Ground-state bootstrap of a chain of double wells

On the whole of ℝ³, with ħ = 1, H = ½(p_x² + p_y² + p_z²) + V and
  V = −0.5(x² + y² + z²) + 0.25(x⁴ + y⁴ + z⁴) − xy + 0.5yz.
Bound the ground energy E₀ on both sides.

Bounds, including derived ones, are rounded outwards (lower ones down, upper ones up). Widths and growth factors come from the printed numbers.

Expanded, V = 0.25x⁴ + 0.25y⁴ + 0.25z⁴ − 0.5x² − xy − 0.5y² + 0.5yz − 0.5z². The ground state is invariant under (x, y, z) → (−x, −y, −z). The partial derivatives of V are
  V_x = x³ − x − y
  V_y = y³ − x − y + 0.5z
  V_z = z³ + 0.5y − z
Stationarity, ⟨[H, O]⟩ = 0, gives
  O = xp_x: ⟨p_x²⟩ = ⟨x⁴⟩ − ⟨x²⟩ − ⟨xy⟩
  O = yp_y: ⟨p_y²⟩ = ⟨y⁴⟩ − ⟨xy⟩ − ⟨y²⟩ + 0.5⟨yz⟩
  O = zp_z: ⟨p_z²⟩ = ⟨z⁴⟩ + 0.5⟨yz⟩ − ⟨z²⟩
  O = xp_y − yp_x: −⟨x³y⟩ + ⟨xy³⟩ − ⟨x²⟩ + 0.5⟨xz⟩ + ⟨y²⟩ = 0
  O = xp_z − zp_x: −⟨x³z⟩ + ⟨xz³⟩ + 0.5⟨xy⟩ + ⟨yz⟩ = 0
So E₀ = ⟨ε⟩, with ε = 0.75x⁴ + 0.75y⁴ + 0.75z⁴ − x² − 2xy − y² + yz − z².

Every state has ⟨O†O⟩ ≥ 0, and the ground state also has ⟨O†[H, O]⟩ ≥ 0, as O cannot lower its energy. For O = ∂_x + W, with a polynomial W, these are ⟨P⟩ ≥ 0 and ⟨N⟩ ≥ 0, where
  P = xV_x + W² − W_x, N = ½V_xx − 2WV_x + 0.5|∇W|², and likewise in the other variables.

From below:
  O = ∂_x + 0.8x − 0.6y + 0.1z: P₁ = x⁴ − 0.36x² − 1.96xy + 0.16xz + 0.36y² − 0.12yz + 0.01z² − 0.8
  O = ∂_y − 0.6x + 0.9y + 0.4z: P₂ = y⁴ + 0.36x² − 2.08xy − 0.48xz − 0.19y² + 1.22yz + 0.16z² − 0.9
  O = ∂_z + 0.1x + 0.4y + 0.7z: P₃ = z⁴ + 0.01x² + 0.08xy + 0.14xz + 0.16y² + 1.06yz − 0.51z² − 0.7
  ε − 0.5P₁ − 0.5P₂ − 0.5P₃ = 0.25x⁴ + 0.25y⁴ + 0.25z⁴ − 1.005x² − 0.02xy + 0.09xz − 1.165y² − 0.08yz − 0.83z² + 1.2
This equals −2.2 + Σ vᵀGv, where the positive pivots of G's Gaussian elimination show that it is a sum of squares:
  v = (z², y², x², 1), G = [0.25, 0, 0, −0.461; 0, 0.25, 0, −0.5965; 0, 0, 0.25, −0.5195; −0.461, −0.5965, −0.5195, 3.4], pivots ≈ 0.25, 0.25, 0.25, 0.047
  v = (z, y, x), G = [0.092, −0.04, 0.045; −0.04, 0.028, −0.01; 0.045, −0.01, 0.034], pivots ≈ 0.092, 0.011, 0.0034
Hence E₀ ≥ −2.2.

From above:
  O = ∂_x + 1.4x − 0.2y: N₄ = −2.8x⁴ + 0.4x³y + 4.3x² + 2.4xy − 0.4y² + 0.5
  O = ∂_y − 0.2x + 1.3y + 0.1z: N₅ = 0.4xy³ − 2.6y⁴ − 0.2y³z − 0.4x² + 2.2xy + 0.4xz + 4.1y² − 1.1yz − 0.1z² + 0.37
  O = ∂_z + 0.1y + 1.7z: N₆ = −0.2yz³ − 3.4z⁴ − 0.1y² − 1.5yz + 4.9z² + 0.95
  −ε − 0.33N₄ − 0.36N₅ − 0.24N₆ = 0.174x⁴ − 0.132x³y − 0.144xy³ + 0.186y⁴ + 0.072y³z + 0.048yz³ + 0.066z⁴ − 0.275x² + 0.416xy − 0.144xz − 0.32y² − 0.244yz − 0.14z² − 0.5262
This equals −1.07 + vᵀGv:
  v = (z², yz, y², xz, xy, x², 1), G = [0.066, 0.024, −0.017, 0, −0.017, −0.011, −0.07; 0.024, 0.034, 0.036, 0.017, −0.051, 0.029, −0.122; −0.017, 0.036, 0.186, 0.051, −0.072, −0.047, −0.16; 0, 0.017, 0.051, 0.022, −0.029, 0, −0.072; −0.017, −0.051, −0.072, −0.029, 0.094, −0.066, 0.208; −0.011, 0.029, −0.047, 0, −0.066, 0.174, −0.1375; −0.07, −0.122, −0.16, −0.072, 0.208, −0.1375, 0.5438], pivots ≈ 0.066, 0.025, 0.11, 0.0060, 0.0098, 0.016, 0.041
Hence E₀ ≤ 1.07.

Give weight 1 to x, y and z and weight 2 to each momentum. Both conditions, for all O up to a total weight, and stationarity, for products of two such O, form a semidefinite program in the moments. Its least and greatest ⟨H⟩ bound E₀, and its duals are checked exactly. The width between the bounds is relative to the zero-point energy, E₀ − min V ≈ 2.92.

constraints | free moments | lower | upper | width | seconds
⟨V⟩ with position moments only | 21 | −3.0933 | none | — | 0.01
weight 2, without ⟨O†[H, O]⟩ ≥ 0 | 18 | −1.89 | none | — | 0.02
weight 2 (13 operators) | 18 | −1.89 | 0.99 | 0.99 | 0.04
weight 3 (32 operators) | 52 | −0.28 | 0.39 | 0.23 | 0.2
weight 4 (71 operators) | 109 | −0.1827 | −0.07 | 0.039 | 2
weight 5 (140 operators) | 225 | −0.17620 | −0.150 | 0.0090 | 28

Trial states give E₀ ≤ −0.105 (Hartree product) and E₀ ≤ −0.17592 (24 oscillator states a variable). The bootstrap's upper bound passes the first at weight 5.

With constraints left out at weight 4, each bound's distance from the opposite end of the best interval, [−0.17620, −0.17592], grows by the factor in brackets:

restriction | lower | upper
no product of two momenta | −0.204 (×4.1) | −0.009 (×1.6)
⟨O†[H, O]⟩ ≥ 0 only to weight 3, stationarity kept | −0.28 (×15) | 0.39 (×5.3)
⟨O†O⟩ only to weight 3 | −0.230 (×8.0) | 0.11 (×2.7)
no O of weight 4 acts on x | −0.211 (×5.2) | 0.16 (×3.2)
no O of weight 4 acts on z | −0.205 (×4.3) | 0.07 (×2.3)

The same constraints bound other means. The further columns are uncertified.

mean of | certified at weight 4 | a loose optimum at weight 2, without ⟨O†[H, O]⟩ ≥ 0 | Hartree product state
x² | [1.28, 1.55] | 2.090 | 1.55
y² | [1.42, 1.75] | 2.32 | 1.75
z² | [0.94, 1.09] | 1.66 | 1.07
xy | [1.05, 1.39] | 1.85 | 1.37
yz | [−1.02, −0.74] | −1.48 | −0.98
xz | [−0.91, −0.63] | −1.30 | −0.90
x⁴ | [3.03, 3.82] | 4.368 | 3.82
p_x² | [0.69, 0.89] | 0.42 | 0.90

The loose optimum has ⟨x⁴⟩/⟨x²⟩² = 1.00, as if |x| took a single value, while the true ratio is in [1.2, 2.4]. The variance of z is at least 0.94, so the dipole sum rule makes its polarizability at least 4 × 0.94² ≥ 3.534. The harmonic approximation min V + ½Σω, with min V ≈ −3.093 and ω ≈ 1.92, 2.15, 2.60, gives 0.242, which is provably too high.